Dipole sum rules for the m = 4 state of planar hydrogen, and the bounds that they give

In atomic units and the continuum, H = −½∇² − 1/r in the plane, and ψ is its nodeless state with m = 4, of energy E = −2/81. The operator W = x + iy raises its angular momentum by 1. Let w be the weights of the normalized Wψ on the levels of H, continuum included, and ω their energies above E, in units of 2|E|. From the sums t_k = Σw/ωᵏ, bound P = Σwω/(ω² − ν²), this channel's part of the response at the real frequency ν = 1/7; and the weight C in the continuum. Bounds are rounded outwards. Widths are taken from the printed bounds; other table entries, intermediate steps and diagnostics use unrounded values.

With s = 2r/9, the reduced radial function of Wψ is g = s^(11/2) e⁻ˢ, with the moments ⟨s⁻²⟩ = 2/55, ⟨s⁻¹⟩ = 2/11, ⟨s⟩ = 6, ⟨s²⟩ = 39 and ⟨s³⟩ = 273. In its channel, K = (H − E)/(2|E|) acts as K sʲg = [(j + 1)sʲ⁻¹ − ½j(j + 10)sʲ⁻²]g. Its lowest levels are ω₁ = ½(1 − (9/11)²) = 20/121 and ω₂ = ½(1 − (9/13)²) = 44/169, and the continuum starts at ½. Since Kg = g/s, t₋₁ = 2/11 and t₋₂ = 2/55.

Inverse powers stay polynomial (Dalgarno–Lewis). Matching from the top power down gives K⁻¹g = (11/4 + s/2)g, K⁻²g = (209/16 + 19s/8 + s²/6)g and K⁻³g = (4543/64 + 413s/32 + 17s²/16 + s³/24)g. So t₁ = 11/4 + 3 = 23/4, t₂ = ‖K⁻¹g‖²/‖g‖² = 121/16 + 33/2 + 39/4 = 541/16, and likewise t₃ = 12879/64, t₄ = 308661/256 and t₅ = 7426119/1024. All sums to t₁₈ take 32 ms in exact arithmetic. They are moments in u = 1/ω, which lies between 0 and 121/20. Gauss's rule with k free nodes matches 2k moments, and Radau's, with one more node fixed, matches 2k + 1. If a function's next derivative keeps one sign, so does the error of either.

P is the integral of v/(1 − v/49) over v = u², with weights wω whose moments are t₋₁, t₁, t₃, …; these rules are its Padé approximants. The mean is t₁/t₋₁ = 253/8, and the function is convex, so P ≥ (23/4)/(1 − 253/392) = 2254/139 ≈ 16.21. The variance of v is 13651/128. All derivatives are positive, so a node at the end, 1/ω₁² = 14641/400, gives an upper bound. It takes the share 0.81148 and leaves the rest at 10.199, so P ≤ (2/11)(0.81148×144.67 + 0.18852×12.880) ≈ 21.79.
k | last sum used | Gauss | Radau | width/P
1 | t₃ | 16.2 | 21.8 | 26%
2 | t₇ | 21.59 | 21.73 | 0.64%
3 | t₁₁ | 21.7221 | 21.7233 | 0.0055%
4 | t₁₅ | 21.7232575 | 21.7232627 | 2.4×10⁻⁵%
The closed-form spectrum gives P = 21.7233 to six digits (uncertified).

The continuum is u ≤ 2. Under the weights w, u has mean 23/4 and variance 541/16 − (23/4)² = 3/4. By Cantelli, C ≤ (3/4)/(3/4 + (15/4)²) = 4/79 ≈ 0.05064. With k = 2, the rule that has a node at 2 puts the rounded weights 0.0188 at 2.000, 0.0938 at 3.671 and 0.8873 at 6.049. Its weight below 2, without and with that node, encloses C (Chebyshev–Markov–Stieltjes). The width is that node's weight.
k | last sum used | lower | upper | width/C
1 | t₂ | 0 | 0.0507 | 957%
2 | t₄ | 0 | 0.0189 | 357%
3 | t₆ | 0.0000 | 0.0187 | 353%
4 | t₈ | 0.0011 | 0.0122 | 210%
5 | t₁₀ | 0.0012 | 0.0120 | 204%
6 | t₁₂ | 0.00206 | 0.00985 | 147%
The closed-form spectrum gives C = 0.00529758 to six digits (uncertified).